The lowest band of a two-dimensional electron in a reversing magnetic field

H = −∂²/∂x² + (−i∂/∂y − A(x))² acts in the continuum plane. The field B = A′ is −2 for x < 0, −0.5 for 0 < x < 1, 2 for 1 < x < 2.5 and 1 for x > 2.5, and A(0) = 0. Enclose E, the bottom of the spectrum.

Bounds are rounded outwards (lower ones down, upper ones up), and the least values of G and the parabolas' minima are rounded down. Gaps come from the printed numbers.

Here A = −2x, −½x, 2x − 2.5 and x in turn. For ψ = e^(iky)f(x), the potential for f is (A − k)², with lowest level E(k). The commutator of the two velocities gives H ≥ B ≥ −2. Dropping the field altogether gives 0.

From above, take f = 15 + 4x − 4x² on −1.5 < x < 2.5, and 0 elsewhere.
x | ∫f² | ∫f′² | ∫Af² | ∫A²f²
−1.5 to 0 | 1503/10 | 168 | 2619/20 | 12069/70
0 to 1 | 3683/15 | 16/3 | −3683/60 | 8521/420
1 to 2.5 | 1503/10 | 168 | 279/5 | 22131/280
The best k is ⟨A⟩ ≈ 0.2296, with energy 0.6250 + 0.4976 − 0.0527, so E ≤ 1.070.

At k = 0.1, for any continuous F, expanding ∫(f′ + Ff)² ≥ 0 bounds E(k) by the least of G = F′ − F² + (A − 0.1)².
x | F | G | least
below −0.5 | −0.46 + 1.6x | 1.3984 + 1.872x + 1.44x² | 0.790
−0.5 to −0.25 | −0.48 + 1.56x | 1.3396 + 1.8976x + 1.5664x² | 0.782
−0.25 to 0 | −0.53 + 1.36x | 1.0891 + 1.8416x + 2.1504x² | 0.763
0 to 0.25 | −0.53 + 1.04x | 0.7691 + 1.2024x − 0.8316x² | 0.769
0.25 to 0.5 | −0.47 + 0.8x | 0.5891 + 0.852x − 0.39x² | 0.777
0.5 to 0.75 | −0.41 + 0.68x | 0.5219 + 0.6576x − 0.2124x² | 0.797
0.75 to 1 | −0.32 + 0.56x | 0.4676 + 0.4584x − 0.0636x² | 0.775
1 to 1.25 | −0.76 + x | 7.1824 − 8.88x + 3x² | 0.769
1.25 to 1.5 | −1.06 + 1.24x | 6.8764 − 7.7712x + 2.4624x² | 0.760
1.5 to 1.75 | −1.12 + 1.28x | 6.7856 − 7.5328x + 2.3616x² | 0.778
1.75 to 2 | −1.05 + 1.24x | 6.8975 − 7.796x + 2.4624x² | 0.795
2 to 2.25 | −0.33 + 0.88x | 7.5311 − 9.8192x + 3.2256x² | 0.795
2.25 to 2.5 | 1.92 − 0.12x | 2.9536 − 9.9392x + 3.9856x² | 0.767
above 2.5 | −0.88 + x | 0.2356 + 1.56x | 4.135
So E(0.1) ≥ 0.760, against an uncertified estimate of 0.900.

Outside −4.5 ≤ k ≤ 6.5, |A − k| ≥ 4 for 0 ≤ x ≤ 2.5. Any zero of A − k then has 2.5 magnetic lengths of uniform field on each side. Cut out with Neumann ends, that oscillator starts above 0.98|B|, and the potential is higher everywhere else, so E(k) ≥ 0.98. In between, E(k) − k² is a minimum of functions linear in k, so it's concave and lies above its chords. Fine step potentials bound E(k) at each node:
k | E(k) ≥ | parabola below E back to the last node (rounded) | its minimum
−4.5 | 20.019 | – | –
−1 | 1.905 | k² + 0.3246k + 1.2296 | 1.905 at −1
0 | 0.910 | k² + 0.0050k + 0.9100 | 0.909 at −0.003
0.2 | 0.903 | k² − 0.2350k + 0.9100 | 0.896 at 0.12
0.8 | 1.170 | k² − 0.5550k + 0.9740 | 0.896 at 0.28
2 | 1.571 | k² − 2.4658k + 2.5027 | 0.982 at 1.23
3.1 | 1.139 | k² − 5.49273k + 8.55645 | 1.013 at 2.75
3.6 | 1.044 | k² − 6.8900k + 12.8880 | 1.019 at 3.45
4 | 1.013 | k² − 7.6775k + 15.7230 | 0.986 at 3.84
4.4 | 1.002 | k² − 8.4275k + 18.7230 | 0.967 at 4.21
4.7 | 1.000 | k² − 9.1067k + 21.7113 | 0.978 at 4.55
5.3 | 0.999 | k² − 10.0017k + 25.9178 | 0.909 at 5.00
5.9 | 0.999 | k² − 11.2000k + 32.2690 | 0.909 at 5.60
6.5 | 0.999 | k² − 12.4000k + 39.3490 | 0.909 at 6.20
The weakest stretch, 0 to 0.2, gives E ≥ 0.896.

Finite elements at k = 0.123 give E ≤ 0.89931. Adding nodes where the bound is weakest, with each E(k) bounded to five places:
nodes | weakest k | lower | gap/max abs(B) | seconds
2 | 1.86 | −21 | 11 | 0.9
4 | 0.17 | −1.8 | 1.3 | 2
7 | 3.14 | 0.27 | 0.31 | 3
11 | 3.62 | 0.869 | 0.015 | 4
16 | 0.11 | 0.89901 | 1.5e-4 | 6
18 | 0.13 | 0.89920 | 5.5e-5 | 6
With 18 nodes, the parabolas stay above the unrounded upper bound outside [0.1, 0.14], so any minimizing k lies there.

At k = 0.123, ⟨x⟩ ≈ 0.61, ⟨(A − k)²⟩ ≈ 0.365 and E″ ≈ 1.4, and the regions hold 0.1987, 0.5022, 0.2970 and 0.0021 of the state (uncertified). The band dips at least 0.100 below the bulk Landau level 1.